An electron in a layer with a magnetic field and a Neumann wall: Temple and Lehmann bounds

In effective atomic units, H = −½ d²/dz² + 0.03125(z − 3)² acts in the 1D continuum region 0 < z < 6, with ψ = 0 at z = 0 and ∂ψ/∂z = 0 at z = 6. A magnetic field B = 0.25 lies in the plane of the walls, and the momentum along them centres its parabola at z = 3. Enclose E, the second level.

Bounds, including intermediate ones, are rounded outwards (lower ones down, upper ones up). Gaps and percentages come from the printed numbers.

If E < ρ ≤ E₃, the third level, then (H − E)(H − ρ) ≥ 0. That gives Temple's E ≥ ⟨H⟩ − variance/(ρ − ⟨H⟩) whenever ⟨H⟩ < ρ. Since 9/32 − 0.1875z + 0.03125z² ≥ 0, and the third level without it is at least 0.8567, E₃ ≥ 0.8567. Rounding down, take ρ = 0.85.

Put z = 6x and write ψ = f(x). On 0 < x < 1,
  Hf = [−4f″ + (81 − 324x + 324x²)f]/288.
The measure is dx, and f needs f(0) = 0 and f′(1) = 0. The first four basis functions are
  f₁ = 2x − x²,  Hf₁ = 1/36 + (9/16)x − (81/32)x² + (27/8)x³ − (9/8)x⁴
  f₂ = 3x² − 2x³,  Hf₂ = −1/12 + (1/6)x + (27/32)x² − (63/16)x³ + (45/8)x⁴ − (9/4)x⁵
  f₃ = 4x³ − 3x⁴,  Hf₃ = −(1/3)x + ½x² + (9/8)x³ − (171/32)x⁴ + (63/8)x⁵ − (27/8)x⁶
  f₄ = 5x⁴ − 4x⁵,  Hf₄ = −(5/6)x² + (10/9)x³ + (45/32)x⁴ − (27/4)x⁵ + (81/8)x⁶ − (9/2)x⁷
i, j | ⟨fᵢ, fⱼ⟩ | ⟨fᵢ, Hfⱼ⟩ | ⟨Hfᵢ, Hfⱼ⟩
1, 1 | 8/15 | 1009/15120 | 433/36288
1, 2 | 13/30 | 1171/20160 | 2431/215040
2, 2 | 13/35 | 197/3360 | 32225/2128896
1, 3 | 38/105 | 1061/20160 | 2987/236544
2, 3 | 9/28 | 761/13440 | 703009/42577920
3, 3 | 2/7 | 53/924 | 1335203/69189120
1, 4 | 13/42 | 367/7560 | 10959/788480
2, 4 | 71/252 | 4783/88704 | 9799507/553512960
3, 4 | 23/90 | 12527/221760 | 5931637/276756480
4, 4 | 23/99 | 148487/2594592 | 3414599/138378240

The 2×2 secular equation 465920ε² − 258112ε + 24327 = 0 has roots 0.12043 and 0.43356 (rounded up), so E ≤ 0.43356. Lehmann's vector, which maximizes the Temple bound, is near
  f = 7f₁ − 9f₂ = 14x − 34x² + 18x³,
  Hf = 17/18 + (39/16)x − (405/16)x² + (945/16)x³ − (117/2)x⁴ + (81/4)x⁵,
with ⟨H⟩ = 2647/6120 ≈ 0.433 and variance 0.05157. Subtracting 0.05157/0.417 ≈ 0.124 gives E ≥ 0.309.
The 3×3 secular equation ε³ − 1.61738ε² + 0.627030ε − 0.0517721 ≈ 0 has roots 0.11343, 0.42179 and 1.0822 (rounded up), so E ≤ 0.42179. Lehmann's vector is near
  f = 3f₁ + f₂ − 6f₃ = 6x − 26x³ + 18x⁴,
  Hf = (185/48)x − (39/4)x² − (9/16)x³ + (549/16)x⁴ − (99/2)x⁵ + (81/4)x⁶,
with ⟨H⟩ = 18427/43296 ≈ 0.4256 and variance 0.01721. Subtracting 0.01721/0.4244 ≈ 0.0406 gives E ≥ 0.3850.
The 4×4 secular equation ε⁴ − 3.71320ε³ + 3.90444ε² − 1.29433ε + 0.101764 ≈ 0 has roots 0.11331, 0.41076, 0.99787 and 2.1913 (rounded up), so E ≤ 0.41076. Lehmann's vector is near
  f = 7f₁ + 6f₂ − 30f₃ + 14f₄ = 14x + 11x² − 132x³ + 160x⁴ − 56x⁵,
  Hf = −11/36 + (239/16)x − (3775/96)x² − (655/36)x³ + (1647/8)x⁴ − (1377/4)x⁵ + 243x⁶ − 63x⁷,
with ⟨H⟩ ≈ 0.41285 and variance 0.003561. Subtracting 0.003561/0.4372 ≈ 0.00815 gives E ≥ 0.40470.

More polynomials close the gap, which is given relative to Δ = E₃ − E ≈ 0.543:
functions | Ritz upper | Temple with Ritz's vector | Lehmann lower | gap/Δ | seconds
2 | 0.44 | 0.30 | 0.30 | 0.26 | 0.002
3 | 0.422 | 0.375 | 0.385 | 0.068 | 0.003
4 | 0.4108 | 0.3947 | 0.4049 | 0.011 | 0.005
5 | 0.4101 | 0.4069 | 0.4084 | 0.0031 | 0.006
7 | 0.409840 | 0.409775 | 0.409805 | 6.4e-5 | 0.01
9 | 0.40983756 | 0.40983692 | 0.40983725 | 5.7e-7 | 0.02
12 | 0.409837547081 | 0.409837546891 | 0.409837547026 | 1.0e-10 | 0.03

The lower bound that each floor gives, with four functions (the last is min Hψ/ψ for a polynomial with two nodes):
floor | ρ | Lehmann
potential's minimum | 0.8567 | 0.40510
local energy | 0.953 | 0.40668
At ρ = 0.85, raising the lower bound from 0.4049 to 0.409837547026 closes 84% of the 4-function gap.

Local-energy bounds on the same level with ∂ψ/∂z = −σψ at z = 6:
σ | lower | upper
0 | 0.40983 | 0.40984
0.2 | 0.44426 | 0.44427
2 | 0.56221 | 0.56222
∞ (ψ = 0) | 0.62624 | 0.62625